Raising a lower bound with batches of operators: one C–N σ bond and three lone pairs of the molecule CCC(N)=O with its C3–N bond stretched to 1.80 Å

The molecule C₃H₇NO (SMILES CCC(N)=O, with its heavy atoms numbered from the left), with its C3–N bond stretched from 1.36 to 1.80 Å. We keep 8 electrons in 5 delocalized RHF/6-31G* orbitals, named by their main parts, and freeze the other 32. Filled in the mean field: 1 = sp(O), 2 = σ(C3–N) − p(O), 3 = σ(C3–N) + p(O), 4 = p(N). Empty: 5 = σ*(C3–N).

Let a_p and b_p remove an up and a down electron from orbital p, and E_pq = a_p†a_q + b_p†b_q. Then H = Σ h_pq E_pq + ½ Σ (pq|rs) (E_pq E_rs − δ_qr E_ps) is defined by these rounded integrals, with h_pq = h_qp and (pq|rs) = (qp|rs) = (rs|pq). Any others are set to zero. That can drop small repulsion integrals, apart from their mean field, which we add to h. With that and the rounding, this H is only a model of the active space. Energies are in millihartree.
h11 = −3856, h22 = −3368, h33 = −3409, h44 = −2746, h55 = −2778, h12 = −56, h13 = 8, h15 = −14, h23 = 136, h24 = −6, h25 = 124, h34 = 12, h35 = −94, h45 = 5
(11|11) = 859, (11|22) = 347, (11|33) = 592, (11|44) = 188, (11|55) = 324, (22|22) = 516, (22|33) = 418, (22|44) = 419, (22|55) = 527, (33|33) = 567, (33|44) = 290, (33|55) = 402, (44|44) = 612, (44|55) = 435, (55|55) = 585
(12|12) = 31, (13|13) = 83, (15|15) = 19, (23|23) = 141, (24|24) = 31, (25|25) = 129, (34|34) = 14, (35|35) = 75, (45|45) = 19
(11|12) = 72, (11|13) = 32, (11|15) = 26, (11|23) = −180, (11|24) = 3, (11|25) = −5, (11|34) = −8, (11|35) = 133, (11|45) = −4, (22|12) = −22, (22|13) = −23, (22|15) = −15, (22|23) = 62, (22|25) = 7, (22|35) = −27, (33|12) = 24, (33|13) = 13, (33|15) = 9, (33|23) = −107, (33|24) = 3, (33|25) = −21, (33|34) = −4, (33|35) = 73, (33|45) = −3, (44|12) = −29, (44|13) = −23, (44|15) = 2, (44|23) = 130, (44|25) = −96, (44|34) = 7, (44|35) = −101, (44|45) = 4, (55|12) = −33, (55|13) = −15, (55|15) = −17, (55|23) = 73, (55|24) = −2, (55|25) = 37, (55|35) = −35
(12|13) = −29, (12|15) = −7, (12|23) = −37, (12|25) = −9, (12|35) = 21, (13|14) = −2, (13|15) = 33, (13|23) = −12, (13|25) = 7, (13|35) = 12, (14|24) = −4, (14|34) = −3, (14|45) = 2, (15|23) = −3, (15|25) = −19, (23|25) = −29, (23|34) = 5, (23|35) = −89, (23|45) = 2, (24|34) = 20, (24|45) = −18, (25|34) = −2, (25|35) = 45, (25|45) = −3, (34|35) = −4, (34|45) = −14, (35|45) = −2

E₀ is the lowest energy of this finite-basis H for 8 electrons with total spin 0. ⟨H⟩ is linear in the moments γ_pq = ⟨E_pq⟩ and Γ(pq|rs) = ⟨E_pq E_rs⟩ − δ_qr γ_ps, the spin-free one- and two-electron reduced density matrices (RDMs). As H is real, we can take the state to be real, with γ_pq = γ_qp and Γ(pq|rs) = Γ(rs|pq) = Γ(qp|sr). Minimizing ⟨H⟩ over all values of the moments that meet a chosen set of necessary conditions is a semidefinite program, and gives a lower bound (the variational 2-RDM method, or bootstrap).

Our operators are the excitations E_pq, the triplet excitations M_pq = √6 b_p†a_q, the singlet pairs S_pq = b_q a_p + b_p a_q, the triplet pairs T_pq = √6 a_q a_p, the hole pairs S† and T†, and c_p = √2 a_p and c†. The square roots only clear fractions. Averaging a state over all directions of its spin leaves γ and Γ unchanged, so we always do so, for trial states too. Then γ and Γ determine the averages of our operators' products.

The N-representability conditions that we impose are:
- Sum rules, two for the number of electrons and one for the total spin: Σ γ_pp = 8, Σ_r Γ(pq|rr) = 7γ_pq and Σ_r Γ(pr|rq) = −2γ_pq.
- Box bounds: 0 ≤ γ_pp ≤ 2, 0 ≤ Γ(pp|qq) ≤ 4, and any other γ is within ±1 and Γ within ±2.
- ⟨A†A⟩ ≥ 0 for each single operator A above.
- The square O†O has ⟨O†O⟩ ≥ 0 for every real combination O of the operators in a chosen basis, so that their moment matrix ⟨A†B⟩ is positive semidefinite. It has a block for each type of operator, and the constant 1 counts as type E. Complete blocks give the P (S, T), Q (S†, T†) and G (E, M) conditions. With only two holes, Q alone would already be exact.

This H is small enough to diagonalize, so we do that first. To make a trial state, we take the main kets of the exact lowest state, and optimize and round their amplitudes. This trial state, which we don't normalize, gives an upper bound. In its kets, pq creates the singlet pair a_p†b_q† + a_q†b_p†, and pp creates a_p†b_p†.
ψ = 1000|11 22 33 44⟩ − 92|11 33 44 55⟩ − 58|11 22 44 55⟩ + 44|11 23 44 55⟩ − 14|11 22 33 55⟩ − 12|12 33 44 55⟩ + 10|11 25 33 44⟩ + 6|11 22 35 44⟩ − 6|22 33 44 55⟩ − 3|11 24 33 55⟩ − 3|13 22 44 55⟩
Its energy is U ≈ −15809.057, and its correlation energy, counted from its first ket, is 21. The orbitals hold 2.00, 1.98, 1.99, 2.00 and 0.03 electrons. By the gap we mean U minus the lower bound, and by a gain or loss a rise or fall of the lower bound. We also solve with complete blocks beforehand, and use that bound and E₀ to judge our progress and decide when to stop.

We start with these operators in the basis:
Complete blocks: E
The bound is then −15832.53.

For a large molecule, one solve for each operator is too slow, so here we add batches of up to 4. A candidate is an operator or small group that would give its block a negative eigenvalue at the minimizer, and its square is that of the lowest eigenvector. In each round we shortlist up to 80 candidates, by cheap estimates that use ψ. Choices are made before rounding, and ties or very near ties are broken arbitrarily. Gains, losses and computed bounds follow from the rounded gaps, so a very small gain or loss shows as zero. Moments, matrix entries, weights and other diagnostics are each rounded from unrounded values, so they can disagree in the last digits, or show as zero when small. Numbers are computed in floating point unless they are called proved. Proved bounds are rounded outwards, and the windows between them come from the printed numbers, as do percentages. By the minimizer we mean the optimal moments, taken near their analytic centre if they aren't unique.

If a square averages to −v at the minimizer, forcing it up to zero should raise the bound by about kv²/2, where k is its stiffness. A new operator often gains more than that, since it allows other squares too. One extra solve gives the stiffness of every square: 1/k = gᵀ(∇²Φ)⁻¹g, where g is the gradient of that average with respect to the independent moments, and Φ = −μ Σ log det is the interior-point solver's barrier, summed over the blocks and scalar inequalities, at the central path's point with μ = gap/200.

Candidates can overlap, if they push the minimizer the same way. With C_ij = g_iᵀ(∇²Φ)⁻¹g_j, the overlap of two is C_ij/√(C_ii C_jj), and a batch's joint estimate is the maximum of w·v − wᵀCw/2 over weights w ≥ 0. We fill batches in several ways: by violation per operator, by estimate per operator, by whatever adds most to the joint estimate per operator, and by estimate within each of the two most promising blocks, if that gives a full batch that is new. To offset the factors √6, we divide the violations in blocks M, T and T† by 3 before comparing them. We then solve again for each batch and keep the best. The gains of single candidates and pairs are shown only for comparison, and the pairs are mostly those with the lowest and highest overlaps.

The dual solution is a certificate: it writes ⟨H⟩ as the bound plus nonnegative terms, such as weighted squares. A term's slack is its value in ψ, so the slacks add up to the gap and show where the bound, or ψ, falls short. In a tight certificate, an operator's square can therefore have a large weight only if the operator nearly annihilates ψ. A certificate's split into squares isn't unique, so squares that we quote in different places can come from different splits.

Round 1. The gap is 23.47.
Terms with most slack, taking at most one from each block: the square of E44 − 0.95 E25 − 0.88 E35 − 3.63 + … with weight 181 has 8; the square of S22† with weight 82 has 2.7.
The off-diagonal moments that lower the minimizer's energy most, relative to ψ, are Γ(25|25) = −0.35 (−0.18 in ψ; coefficient 129 in ⟨H⟩, counting every term with this moment), Γ(35|35) = −0.35 (−0.11 in ψ; coefficient 75 in ⟨H⟩), Γ(11|35) = −0.04 (0.02 in ψ; coefficient 266 in ⟨H⟩) and Γ(33|35) = −0.03 (0.01 in ψ; coefficient 146 in ⟨H⟩).
The candidates in any of the batches:
add | lowest eigenvector of the enlarged matrix | eigenvalue −v | eigenvector's square in ψ | k | kv²/2 | gain
M25, M52 | M25 − 0.2 M52 | −0.19 | 0.057 | 320 | 5.8 | 8.97
M35, M53 | M35 − 0.2 M53 | −0.19 | 0.10 | 210 | 3.8 | 6.30
S22†, S33†, S55† | 0.7 S33† + 0.7 S22† + 0.2 S55† | −0.28 | 0.078 | 150 | 5.9 | 15.69
S22†, S55† | S22† + 0.2 S55† | −0.13 | 0.032 | 720 | 6.1 | 9.09
Some pairs of them:
one | other | overlap | gain from both
M25, M52 | M35, M53 | 0.08 | 16.50
M25, M52 | S22†, S55† | 0.99 | 9.09
M35, M53 | S22†, S33†, S55† | 0.62 | 15.69
The batches:
filled by | candidates | sum of estimates | joint estimate | gain
most violated | S22†, S33†, S55† | 5.9 | 6.1 | 15.69
highest estimates | S22†, S55†; M25, M52 | 11.9 | 6.0 | 9.09
best joint estimate | S22†, S55†; M35, M53 | 9.9 | 9.0 | 15.13
block M only | M25, M52; M35, M53 | 9.6 | 9.1 | 16.50
We keep M25, M35, M52 and M53. To see why M35 and M53 go together, note that M35|11 22 44 55⟩ = −M53|11 22 33 44⟩. These kets have amplitudes −58 and 1000 in ψ, so they cancel in M35 − 0.058 M53. Its square averages to 0.011 in ψ, against 0.031 for M35 alone. The new certificate has M53 in the square of M35 + 0.5 M25 − 0.12 M53 − 0.09 M52, with weight 47, and its cross terms with M53 supply 34 of the coefficient 75 of Γ(35|35) in ⟨H⟩.

Round 2. The gap is 6.97.
Terms with most slack: the square of E44 + 0.81 E22 + 0.81 E55 − 4.14 + … with weight 339 has 2.7; the square of M35 − 0.4 M25 − 0.09 M53 + … with weight 49 has 0.8.
The candidates in any of the batches:
add | eigenvector | −v | in ψ | k | kv²/2 | gain
M32 | 0.7 M32 + 0.7 M35 + 0.3 M25 − 0.08 M53 + … | −0.018 | 0.015 | 1100 | 0.18 | 0.48
M33 | 0.9 M25 + 0.2 M33 − 0.2 M35 − 0.09 M52 + … | −0.0039 | 0.0040 | 10000 | 0.08 | 0.21
M45 | 0.7 M45 − 0.6 M35 + 0.4 M25 + 0.05 M53 + … | −0.047 | 0.0072 | 47 | 0.05 | 0.06
M51 | M25 − 0.2 M35 − 0.09 M52 + 0.03 M51 + … | −0.0046 | 0.0056 | 15000 | 0.16 | 0.25
M55 | 0.9 M25 − 0.5 M55 − 0.08 M52 + 0.05 M35 + … | −0.018 | 0.0011 | 1300 | 0.21 | 0.46
S22†, S25† | 0.7 S22† − 0.7 S25† | −0.010 | 0.014 | 1800 | 0.09 | 0.19
S22†, S33†, S55† | 0.7 S22† + 0.7 S33† + 0.1 S55† | −0.14 | 0.005 | 110 | 1.1 | 0.85
S33†, S55† | S33† + 0.1 S55† | −0.041 | 0.0079 | 1000 | 0.84 | 0.47
Some pairs of them:
one | other | overlap | gain from both
M32 | M33 | 0.35 | 0.57
M32 | S22†, S25† | 0.67 | 0.50
M33 | S33†, S55† | −0.17 | 0.83
S22†, S25† | S33†, S55† | 0.75 | 0.89
The batches:
filled by | candidates | sum of estimates | joint estimate | gain
most violated | S22†, S33†, S55†; M45 | 1.15 | 1.1 | 0.89
highest estimates | S33†, S55†; M55; M32 | 1.23 | 1.0 | 0.86
best joint estimate | S33†, S55†; M33; M51 | 1.08 | 1.2 | 1.09
block S† only | S33†, S55†; S22†, S25† | 0.93 | 0.84 | 0.89
block M only | M55; M32; M51; M33 | 0.63 | 0.42 | 0.88
We keep M33, M51, S33† and S55†.

Round 3. The gap is 5.88.
The candidates in any of the batches:
add | eigenvector | −v | in ψ | k | kv²/2 | gain
M11 | 0.7 M35 + 0.7 M25 + 0.2 M11 + 0.2 M33 + … | −0.00041 | 0.0024 | 51000 | <0.01 | 0.02
M15 | 0.9 M15 + 0.3 M35 − 0.3 M33 − 0.1 M25 + … | −0.015 | 0.010 | 1400 | 0.16 | 0.54
M22 | 0.7 M25 + 0.6 M22 + 0.4 M33 − 0.07 M52 + … | −0.0074 | 0.0019 | 2400 | 0.07 | 0.11
M32 | 0.8 M33 + 0.5 M32 + 0.2 M25 + 0.07 M35 + … | −0.021 | 0.0009 | 1500 | 0.33 | 0.53
M55 | 0.9 M25 − 0.4 M55 + 0.1 M33 − 0.09 M35 + … | −0.0062 | 0.0019 | 2100 | 0.04 | 0.13
S11† | 0.7 S11† + 0.7 S33† + 0.09 S55† | −0.027 | 0.0092 | 1600 | 0.58 | 0.71
S22† | 0.7 S33† + 0.7 S22† + 0.1 S55† | −0.037 | 0.0050 | 600 | 0.41 | 0.44
S23† | 0.7 S23† − 0.7 S33† − 0.04 S55† | −0.018 | 0.0045 | 2500 | 0.41 | 0.56
S34† | 0.7 S34† − 0.7 S33† − 0.07 S55† | −0.019 | 0.0031 | 210 | 0.04 | 0.03
S44† | 0.8 S44† + 0.6 S33† + 0.1 S55† | −0.047 | 0.021 | 130 | 0.14 | 1.13
Some pairs of them:
one | other | overlap | gain from both
M22 | M55 | 0.75 | 0.13
M22 | S11† | −0.03 | 0.83
M32 | S22† | −0.58 | 1.63
M32 | S23† | 0.90 | 0.64
The batches:
filled by | candidates | sum of estimates | joint estimate | gain
most violated | S44†; S22†; S11†; S34† | 1.17 | 1.2 | 2.39
highest estimates | S11†; S23†; S22†; M32 | 1.73 | 2.2 | 2.60
best joint estimate | S11†; S22†; M32; M11 | 1.32 | 2.4 | 2.50
block S† only | S11†; S23†; S22†; S44† | 1.54 | 2.0 | 3.69
block M only | M32; M15; M22; M55 | 0.60 | 0.59 | 1.30
We keep S11†, S22†, S23† and S44†.

Round 4. The gap is 2.191.
Slack in each block or other part of the certificate, leaving out any that rounds to zero: single operators 0.02, E 1.73, M 0.25, S† 0.19.
Terms with most slack: the square of E44 + 0.7 E55 + 0.65 E22 − 4.1 + … with weight 506 has 0.9; the square of M25 + 0.46 M33 − 0.19 M35 − 0.09 M52 + … with weight 69 has 0.25.
The candidates in any of the batches:
add | eigenvector | −v | in ψ | k | kv²/2 | gain
M15 | 0.7 M15 − 0.6 M25 − 0.3 M35 − 0.2 M33 + … | −0.016 | 0.0018 | 520 | 0.067 | 0.113
M22 | 0.6 M25 + 0.6 M22 + 0.4 M33 + 0.3 M35 + … | −0.010 | 0.0008 | 3900 | 0.20 | 0.239
M32 | 0.6 M25 + 0.6 M33 + 0.4 M32 + 0.3 M35 + … | −0.0065 | 0.00037 | 8000 | 0.17 | 0.275
M55 | 0.7 M25 − 0.7 M55 + 0.3 M35 + 0.1 M33 + … | −0.015 | 0.0004 | 1900 | 0.21 | 0.294
S12† | 0.7 S12† − 0.5 S22† − 0.4 S23† − 0.3 S33† + … | −0.020 | 0.0008 | 1800 | 0.36 | 0.404
S13† | 0.7 S13† + 0.5 S33† + 0.4 S23† + 0.2 S44† + … | −0.0073 | 0.00058 | 1600 | 0.043 | 0.052
S25† | 0.7 S25† − 0.6 S44† − 0.2 S22† − 0.2 S23† + … | −0.015 | 0.0001 | 3200 | 0.36 | 0.490
S35† | 0.7 S35† − 0.6 S44† − 0.3 S23† + 0.2 S11† + … | −0.011 | 0.0001 | 4300 | 0.26 | 0.606
Some pairs of them:
one | other | overlap | gain from both
M15 | M55 | −0.08 | 0.470
M15 | S13† | −0.54 | 0.302
M22 | M32 | 0.79 | 0.294
M22 | M55 | 0.91 | 0.300
The batches:
filled by | candidates | sum of estimates | joint estimate | gain
most violated | S12†; S25†; S35†; S13† | 1.023 | 0.84 | 2.003
highest estimates | S25†; S12†; S35†; M55 | 1.19 | 1.0 | 1.383
best joint estimate | S25†; S12†; M55; S35† | 1.19 | 1.0 | 1.383
block M only | M55; M22; M32; M15 | 0.647 | 0.31 | 0.509
We keep S12†, S13†, S25† and S35†. Since S12† puts an electron into the nearly full sp(O), it nearly annihilates ψ, and its square averages to only 0.0006 there. The new certificate has S12† in the square of S13† − 0.74 S12† + 0.15 S23† − 0.1 S11† + …, with weight 305.

With 16 operators added, the bound is −15809.245 and the gap is 0.188. We stop here, because little is left to gain in this way.

To judge what completing one block would gain, we can add up kv²/2 over the negative eigenvectors that it would have at the last minimizer:
block | lowest eigenvalue | Σ kv²/2 | gain
M | −0.0076 | 0.039 | 0.161
S | 0.0010 | 0 | 0.000
S† | −0.0040 | 0.024 | 0.173
T | 0.0091 | 0 | 0.000
T† | −0.0036 | 0.035 | 0.141
Completing every block, which gives all of P, Q and G, would leave a gap of 0.012. Adding the T1 and T2 conditions as well, ⟨O†O + OO†⟩ ≥ 0 for every cubic O, would leave 0.012.

Call an orbital full if it holds over 1.5 electrons in ψ, empty if under 0.5, and otherwise half-full. This is what the bound loses when a whole class of operators is taken out of the basis, leaving aside the constant and any linear operators:
block | takes electrons from | puts them into | operators | loss
E | full | full | 16 | 3725
E | empty | full | 4 | 207.1
E | full | empty | 4 | 23.58
E | empty | empty | 1 | 0.000
M | empty | full | 2 | 0.001
M | full | full | 1 | 0.000
M | full | empty | 3 | 0.001
S† | – | full, full | 7 | 6.32
S† | – | empty, full | 2 | 1.020
S† | – | empty, empty | 1 | 3.71

The sum-of-squares certificate for the conditions that we chose, rounded to rational numbers and verified in exact arithmetic, proves E₀ ≥ −15809.246. These are some of its main squares:
weight | operator | slack
323 | S23† − 0.35 S33† − 0.11 S35† − 0.1 S25† + … | 0.0004
258 | E25 − 0.29 E44 + 0.21 E35 + 0.15 E22 + … | 0.046
224 | E44 − 0.89 E35 + 0.85 E33 − 4.97 + … | 0.059
170 | S22† + 0.25 S33† − 0.17 S25† − 0.15 S12† + … | 0.0002
111 | S33† − 0.45 S25† + 0.36 S35† − 0.23 S12† + … | 0.001
6.2 | M35 + 0.73 M25 − 0.11 M52 − 0.09 M53 + … | 0.0002
Since S23† puts an electron into the nearly full σ(C3–N) + p(O), it nearly annihilates ψ, and its square averages to only 0.0076 there.
The operator S25† − 1.5 S35† puts an electron into the combination of orbitals φ2 − 1.5φ3 (where φ_p is orbital p), which already holds 2.00 electrons. So its square averages to only 0.0000039 in ψ, against 0.00039 for S25† alone.
Note that M25|11 33 44 55⟩ = −M52|11 22 33 44⟩. These kets have amplitudes −92 and 1000 in ψ, so they cancel in M25 − 0.092 M52. Its square averages to 0.012 in ψ, against 0.062 for M25 alone.

With the trial state, we have proved −15809.246 ≤ E₀ ≤ −15809.056, a window of 0.190, or 0.90% of ψ's correlation energy. Our earlier diagonalization gave E₀ ≈ −15809.069, so the lower bound is off by 0.177 and the upper by 0.013.